Do the doublet and quartet cross? 9 electrons in 6 orbitals of the radical [S]CCl with its S–C bond stretched to 3.15 Å, and a second shape

The radical CH₂ClS (SMILES [S]CCl), with its S–C bond stretched from 1.78 to 3.15 Å. Its heavy atoms lie in the xy plane. We keep 9 electrons in 6 atom-centred combinations of ROHF/6-31G orbitals of the doublet, and freeze the other 32. They are 1 = s(S), 2 = p(Cl), 3 = p(S), 4 = p(S→C), 5 = sp(C→S), 6 = pz(S).
H = Σ h_pq E_pq + ½ Σ (pq|rs) (E_pq E_rs − δ_qr E_ps), where E_pq = a†_p↑ a_q↑ + a†_p↓ a_q↓. It is defined by these rounded integrals, in millihartree, with h_pq = h_qp and (pq|rs) = (qp|rs) = (rs|pq). Any others are small, and are set to zero.
h11 = −3527, h22 = −1999, h33 = −2956, h44 = −2954, h55 = −2098, h66 = −2980, h12 = −5, h13 = −15, h14 = −109, h15 = −9, h24 = −8, h25 = −62, h34 = −7, h35 = −4, h45 = −22
(11|11) = 526, (11|22) = 124, (11|33) = 472, (11|44) = 460, (11|55) = 182, (11|66) = 479, (22|22) = 536, (22|33) = 126, (22|44) = 135, (22|55) = 256, (22|66) = 124, (33|33) = 468, (33|44) = 409, (33|55) = 181, (33|66) = 421, (44|44) = 455, (44|55) = 214, (44|66) = 414, (55|55) = 611, (55|66) = 182, (66|66) = 480
(13|13) = 102, (14|14) = 97, (16|16) = 105, (34|34) = 26, (36|36) = 26, (45|45) = 4, (46|46) = 26
(11|14) = −13, (11|45) = −8, (22|13) = 7, (22|14) = 15, (33|14) = 4, (33|45) = −5, (44|14) = 17, (55|14) = 35, (55|15) = −7, (55|25) = −6, (55|45) = −11, (66|14) = 4, (66|45) = −6
(13|34) = 6, (14|15) = −5, (14|45) = 5, (16|46) = 7

H′ is for the same electrons at another shape. The radical CH₂ClS (SMILES [S]CCl), with its S–C bond stretched from 1.78 to 3.80 Å. Its heavy atoms lie in the xy plane. We keep 9 electrons in 6 atom-centred combinations of ROHF/6-31G orbitals of the doublet, and freeze the other 32. They are 1 = s(S), 2 = p(Cl), 3 = p(S), 4 = p(S→C), 5 = p(C→S), 6 = pz(S).
H′ has the same form, plus the constant −419 for the change in the energy of the nuclei and frozen electrons:
h11 = −3466, h22 = −1903, h33 = −2888, h44 = −2846, h55 = −1882, h66 = −2914, h12 = −3, h13 = −10, h14 = −65, h15 = 2, h23 = 1, h24 = −6, h25 = −65, h34 = −4, h35 = −2, h45 = 4
(11|11) = 523, (11|22) = 110, (11|33) = 471, (11|44) = 455, (11|55) = 151, (11|66) = 478, (22|22) = 537, (22|33) = 110, (22|44) = 118, (22|55) = 256, (22|66) = 109, (33|33) = 467, (33|44) = 403, (33|55) = 149, (33|66) = 420, (44|44) = 441, (44|55) = 171, (44|66) = 408, (55|55) = 599, (55|66) = 149, (66|66) = 479
(13|13) = 102, (14|14) = 96, (16|16) = 105, (34|34) = 25, (36|36) = 26, (46|46) = 25
(11|14) = −8, (11|45) = −7, (22|13) = 5, (22|14) = 12, (33|45) = −5, (44|14) = 8, (44|45) = −5, (55|14) = 24, (55|25) = −5, (55|45) = −13, (66|45) = −5
(14|15) = −4

Do the lowest doublet and quartet levels change places between the two shapes? Prove the answer. Only the symmetries named below are compared. The answer is for these Hamiltonians, not the real molecule. The exact low levels and their states were computed first, by diagonalization. No proof relies on them, but they were used to pose the problem, and help to choose the symmetry, where to start and which bounds to try or keep. A ket such as |222udu⟩ is the normalized, spin-adapted configuration with those occupations n1, n2, …, where u and d are single electrons that raise and lower the running spin by ½ (Condon–Shortley phases, creators in orbital order). Numbers are shown rounded, so 0.00 need not be exactly zero, and bounds are rounded outwards. Any number whose inputs aren't all shown comes from unrounded values, and a list of the lowest or largest may stop within a tie.

Setting up
Every term of H conserves the parity of n6. ²E₁ ≤ ²E₂ ≤ … are the levels of H on the 25 doublet configurations of 9 electrons with n6 odd.
Measure energies from ⟨222udu|H|222udu⟩ = −14941. The mean field of |222udu⟩, F_pq = h_pq + Σ_r n_r [(pq|rr) − ½(pr|rq)], has F11 = −891, F22 = −448, F33 = −409, F44 = −228.5, F55 = −160.5, F66 = −240, F14 = −46, F15 = −15, F24 = −8, F25 = −65 and F45 = −54.5, with the rest at most 7 in size.
The lowest diagonal energies:
  |222udu⟩ at 0
  ⟨22u2du|H|22u2du⟩ = F44 − F33 + ½(44|44) − (33|44) + ½(34|34) − 1.5(45|45) = −228.5 + 409 + ½·455 − 409 + ½·26 − 1.5·4 = 6 (p(S) → p(S→C))
  |222uud⟩ at 18, |22u2ud⟩ at 32, |22220u⟩ at 247
⁴E₁ ≤ ⁴E₂ ≤ … are the levels of H on the 10 quartet configurations of 9 electrons with n6 odd.
The lowest diagonal energies:
  ⟨222uuu|H|222uuu⟩ = −2(45|45) − ½(46|46) = −2·4 − ½·26 = −21
  |22u2uu⟩ at −7, |2u22uu⟩ at 306, |2u2u2u⟩ at 318, |22uu2u⟩ at 328
Every term of H′ conserves the parity of n6. ²E′₁ ≤ ²E′₂ ≤ … are the levels of H′ on the 25 doublet configurations of 9 electrons with n6 odd. In the working for a level of H′, every H and integral refers to H′. The mean field of |222udu⟩ in H′ has F11 = −899.5, F22 = −443, F33 = −414.5, F44 = −228, F55 = −150.5, F66 = −247, F14 = −21, F25 = −67.5 and F45 = −30, with the rest at most 6 in size.
The lowest diagonal energies:
  |222udu⟩ at −5.5
  ⟨22u2du|H′|22u2du⟩ = −5.5 + F44 − F33 + ½(44|44) − (33|44) + ½(34|34) = −5.5 − 228 + 414.5 + ½·441 − 403 + ½·25 = 11 (p(S) → p(S→C))
  |222uud⟩ at 19.5, |22u2ud⟩ at 37, |22220u⟩ at 266
⁴E′₁ ≤ ⁴E′₂ ≤ … are the levels of H′ on the 10 quartet configurations of 9 electrons with n6 odd.
The lowest diagonal energies:
  ⟨222uuu|H′|222uuu⟩ = −5.5 − ½(46|46) = −5.5 − ½·25 = −18
  |22u2uu⟩ at −2, |2u22uu⟩ at 312, |2u2u2u⟩ at 318

Second-order estimates
A configuration with coupling r that lies Δ higher should lower a state by the gain √(Δ²/4 + r²) − Δ/2 ≈ r²/Δ. Summed gains steer the work but prove nothing:
  ²E₁ from |222udu⟩: 0 − 18 for |22220u⟩ (r = −69, Δ = 247) − 18 for |22202u⟩ (r = −85, Δ = 383) − 37 for the rest = −73
  ⁴E₁ from |222uuu⟩: −21 − 13 for |2u2u2u⟩ (r = −68, Δ = 339) − 2.9 for |22u2uu⟩ (r = 7, Δ = 14) − 3.2 for the rest = −40
  ²E′₁ from |222udu⟩: −5.5 − 14 for |2u2d2u⟩ (r = 70, Δ = 336) − 12.5 for |222uud⟩ (r = 21.7, Δ = 25) − 12 for the rest = −44
  ⁴E′₁ from |222uuu⟩: −18 − 14 for |2u2u2u⟩ (r = −70, Δ = 336) − 0.94 for |22u2uu⟩ (r = 4, Δ = 16) − 0.77 for the rest = −34

So try to prove ⁴E₁ − ²E₁ > 0, which takes a lower bound on ⁴E₁ and an upper bound on ²E₁.

A trial state for ²E₁
Let ψ be the normalized lowest state in a trial space of selected configurations, with the mean μ (an upper bound), the residual r = (H − μ)ψ and the variance σ² = |r|². Select |222udu⟩. Then μ = 0.0 and σ² = 19400. Each addition cancels its share of σ², but brings new residuals.
Candidates to add:
  |22220u⟩ (sp(C→S) → p(S→C)): r = −69, Δ = 247, gain 18, share 25%
  |222uud⟩: r = 22.5, Δ = 18, gain 15, share 3%
  |22202u⟩ (p(S→C) → sp(C→S)): r = −85, Δ = 383, gain 18, share 37%
  |22u2du⟩: r = 7, Δ = 6, gain 4.6, share 0.3%
  |2u2d2u⟩ (p(Cl) → sp(C→S)): r = 68, Δ = 331, gain 13, share 24%
  |u222du⟩: r = 37.5, Δ = 472.5, gain 3.0, share 7%
This step's goal is to bring the upper bound on ²E₁ below −61.8. Steps of up to six configurations were tried, but the best of each size falls short of that, so settle for a smaller one. Add all but |22u2du⟩ and |u222du⟩, the best four of these for μ. Then μ = −51.0 and σ² = 2680. Choosing by share gives μ = −46.2, σ² = 1950.

A lower bound on ⁴E₁
The bootstrap bounds an operator from below by writing it, at fixed electron number and spin, as a constant plus spin-summed squares |O|² = O†O of combinations of aa, a†a† or a†a (the P, Q and G conditions). Its certificates are checked exactly but not printed. The bootstrap of H itself gives ⁴E₁ ≥ −42.1. In |222uuu⟩ the squares add up to 21.1, with 21 from densities, 0.02 from hole pairs and the rest from electron pairs. That includes 11 from 69|E_25 + 0.7E_14 + 0.5(n5 − 1) + 0.4E_35 − 0.09E_43 − 0.4 + …|² and 3.7 from 35|E_45 − 0.8E_12 − 0.7(n2 − 2) − 0.7E_14 − 0.3E_42 + …|².

Hence ⁴E₁ − ²E₁ ≥ −42.1 + 51 = 8.9, which is above 0. At the first shape the doublet is lower.

So try to prove ⁴E′₁ − ²E′₁ > 0, which takes a lower bound on ⁴E′₁ and an upper bound on ²E′₁.

A trial state for ²E′₁
Select |222udu⟩. Then μ = −5.5 and σ² = 9410.
Candidates to add:
  |22220u⟩ (p(C→S) → p(S→C)): r = −36.8, Δ = 271.5, gain 4.9, share 14%
  |222uud⟩: r = 21.7, Δ = 25, gain 12.5, share 5%
  |22202u⟩ (p(S→C) → p(C→S)): r = −48.08, Δ = 426.5, gain 5.35, share 25%
  |2u2d2u⟩ (p(Cl) → p(C→S)): r = 70, Δ = 336, gain 14, share 52%
This step's goal is to bring the upper bound on ²E′₁ below −40.4. Steps of up to five configurations, from a longer list, were tried, but the best of each size falls short of that, so settle for a smaller one. Add |222uud⟩, |22202u⟩ and |2u2d2u⟩, the best three of these for μ. Then μ = −32.7 and σ² = 2530. Choosing by share gives μ = −28.5, σ² = 1160.
Candidates to add:
  |22220u⟩: r = −0.906·36.8 = −33.3, Δ = 299, gain 3.7, share 44%
  |22u2du⟩: r = 0.906·4 = 3.62, Δ = 44, gain 0.30, share 0.5%
  |2u2u2d⟩: r = 0.38·70 + 0.17·22 = 30, Δ = 388, gain 2.3, share 36%
  |u222du⟩ (s(S) → p(S→C)): r = 0.906·17 = 15.4, Δ = 512, gain 0.46, share 9%
This step's goal is to bring the upper bound on ²E′₁ below −37.7. Steps of one configuration were tried first, but the best falls short of that. Add |22220u⟩ and |2u2u2d⟩, the best two of these for μ. Then μ = −38.85 and σ² = 649.

A lower bound on ⁴E′₁
The bootstrap of H′ itself gives ⁴E′₁ ≥ −34.3.

Hence ⁴E′₁ − ²E′₁ ≥ −34.3 + 38.8 = 4.5, which is above 0. At the second shape the doublet is lower. So their order is the same at both shapes, which proves nothing in between.